Band minimum with Rashba spin–orbit coupling and a Zeeman term, in a square lattice with plane group p4mm

A spin-½ particle in the infinite plane has H = p² + p₁σy − p₂σx + 0.3 σz + V, where p₁ and p₂ are the components of −i∇ along ∇x and across it (on the side of ∇y), and

V = C₁ − 0.5 C₂ + 0.8 C₃
C₁ = cos x cos y
C₂ = cos 2x cos y + cos x cos 2y
C₃ = cos 2x cos 2y

Lengths are in units of a/2π and energies of (2πħ/a)²/2m, for a square of side a. Reciprocal vectors G = (h, j) have integer entries, and |G|² = h² + j². Bound its least energy E₁ over all Bloch vectors.

Bounds are rounded outwards (lower ones down, upper ones up), and squared distances are rounded up. Percentages come from the printed numbers.

Term by term V ≥ −(1×1 + 0.5×2 + 0.8×1) = −2.8, and subdividing the cell proves V ≥ v = −1.52. First bound E₀, the least energy of p² + V, whose eigenfunction is positive and so fully symmetric.

function | t = p² | mean square
f₁ = 1 | 0 | 1
f₂ = cos x + cos y | 1 | 1
f₃ = cos x cos y | 2 | 1/4
f₄ = cos 2x + cos 2y | 4 | 1
f₅ = cos 2x cos y + cos x cos 2y | 5 | 1/2
f₆ = cos 2x cos 2y | 8 | 1/4
f₇ = cos 3x + cos 3y | 9 | 1
f₈ = cos 3x cos y + cos x cos 3y | 10 | 1/2
f₉ = cos 3x cos 2y + cos 2x cos 3y | 13 | 1/2
f₁₀ = cos 3x cos 3y | 18 | 1/4

C₁f₁ = f₃
C₂f₁ = f₅
C₃f₁ = f₆
Vf₁ = f₃ − 0.5 f₅ + 0.8 f₆
C₁f₃ = (1/4) f₁ + (1/4) f₄ + (1/4) f₆
C₂f₃ = (1/4) f₂ + (1/4) f₅ + (1/4) f₇ + (1/4) f₉
C₃f₃ = (1/4) f₃ + (1/4) f₈ + (1/4) f₁₀
Vf₃ = 0.25 f₁ − 0.125 f₂ + 0.2 f₃ + 0.25 f₄ − 0.125 f₅ + 0.25 f₆ − 0.125 f₇ + 0.2 f₈ − 0.125 f₉ + 0.2 f₁₀

Orthogonal to f₁ and f₃, p² + V ≥ t + v ≥ 1 − 1.52 = −0.52. So E = −0.549 is a lower bound if the Schur complement of p² + V − E on f₁ and f₃ is nonnegative. Each other function lowers that by at most the product of its couplings over t + v − E, which leaves [[a, b], [b, c]], with
a = 0.549 − 0.125/4.029 − 0.16/7.029 ≥ 0.4952
c = 0.68725 − 0.015625/0.029 − 0.0625/3.029 − 0.0078125/4.029 − 0.015625/7.029 − 0.015625/8.029 − 0.02/9.029 − 0.0078125/12.029 − 0.01/17.029 ≥ 0.1182
|b| = |0.25 − 0.03125/4.029 − 0.05/7.029| ≤ 0.2352
As a > 0 and ac ≥ b², E₀ ≥ −0.549. From above, f₁ + u f₃ has energy (0.5 u + 0.55 u²)/(1 + 0.25 u²), and u = −0.43 gives E₀ ≤ −0.108. More functions give −0.1507 ≤ E₀ ≤ −0.1506.

Without V the least energy is min [p² − √(p² + 0.09)] = −0.34, so E₁ ≥ −1.860. Multiplying the minimizing spinor plane wave by that eigenfunction gives E₁ ≤ E₀ − 0.34 ≤ −0.490. Completing squares, H = (p₁ + 0.5σy)² + (p₂ − 0.5σx)² − 0.5 + 0.3σz + V. A gauge field, even a matrix one, can't bring the kinetic energy below that of the spinor's modulus, so this diamagnetic inequality gives E₁ ≥ E₀ − 0.5 − 0.3 ≥ −0.951. Or give a share s of p² to the spin terms and the rest to V, and add the two parts' least energies. These rows include the best of s = 0.1, 0.2, …, 0.9:

s | spin part ≥ | lattice part ≥ | E₁ ≥
0.4 | −0.661 | −0.233 | −0.894
0.6 | −0.471 | −0.318 | −0.789
0.8 | −0.385 | −0.496 | −0.881

V's symmetries, with the spin turned to match and time reversed for each reflection, leave 1/8 of the zone, a triangle with corners Γ = (0, 0), X = (1/2, 0) and M = (1/2, 1/2). Keep 138 spinor waves, and use H ≥ p² − |p| − 1.82 on the rest, with |p| ≥ |G| − max |k|, in a Schur complement at energy 0.5, to get a lower matrix. Cut the domain into cells, and let μ be the lower matrix's least eigenvalue at k, which is at most the lowest band there. For any point c, μ − |k − c|² is concave in k, so its least value at the corners bounds the whole cell. With rounded entries, eight triangles give E₁ ≥ −0.560:

corners | μ there | c | squared distance to c | least difference
Γ, (1/4, 0), (1/4, 1/4) | −0.511, −0.532, −0.540 | (0.17, 0.14) | 0.049, 0.026, 0.019 | −0.560
(1/4, 0), (3/8, 1/8), (1/4, 1/4) | −0.532, −0.543, −0.540 | (0.28, 0.14) | 0.021, 0.010, 0.013 | −0.553
(1/4, 0), X, (3/8, 1/8) | −0.532, −0.545, −0.543 | (0.4, 0.02) | 0.023, 0.011, 0.012 | −0.556
(1/4, 1/4), (3/8, 1/8), (1/2, 1/4) | −0.540, −0.543, −0.543 | (0.38, 0.24) | 0.017, 0.014, 0.015 | −0.558
(1/4, 1/4), (1/2, 1/4), (3/8, 3/8) | −0.540, −0.543, −0.541 | (0.38, 0.25) | 0.017, 0.015, 0.016 | −0.558
(3/8, 1/8), X, (1/2, 1/8) | −0.543, −0.545, −0.545 | (0.45, 0.06) | 0.010, 0.007, 0.007 | −0.553
(3/8, 1/8), (1/2, 1/8), (1/2, 1/4) | −0.543, −0.545, −0.543 | (0.45, 0.18) | 0.009, 0.006, 0.008 | −0.552
(3/8, 3/8), (1/2, 1/4), M | −0.541, −0.543, −0.534 | (0.49, 0.36) | 0.014, 0.013, 0.020 | −0.556

Ritz's value at (1/2, 1/8) gives E₁ ≤ −0.54482. The slack is the distance to the best upper bound, as a share of E₀ − E₁ ≈ 0.394. Now bisect the worst cell repeatedly, each half keeping its parent's bound if that is better. Here the corner values and distances aren't rounded.

method | E₁ ≥ | slack | time
diamagnetic | −0.951 | 103% | –
sharing, s = 0.6 | −0.789 | 62% | –
one triangle | −0.649 | 26% | 19 ms
eight triangles | −0.559 | 3.6% | 0.2 s
30 triangles | −0.5470 | 0.55% | 0.8 s
120 triangles | −0.54504 | 0.056% | 3.7 s

So −0.54504 ≤ E₁ ≤ −0.54482. At Γ the band is at least −0.511, so the minimum isn't there. The spin terms gain between 1.15 and 1.17 times what they do without V. At other couplings:

spin–orbit terms times | E₀ − E₁ | without V | a near-best k
0.5 | [0.311, 0.312] | 0.300 | (0, 0)
1 | [0.394, 0.395] | 0.340 | (0.50, 0.13)
1.5 | [0.761, 0.762] | 0.603 | (0, 0)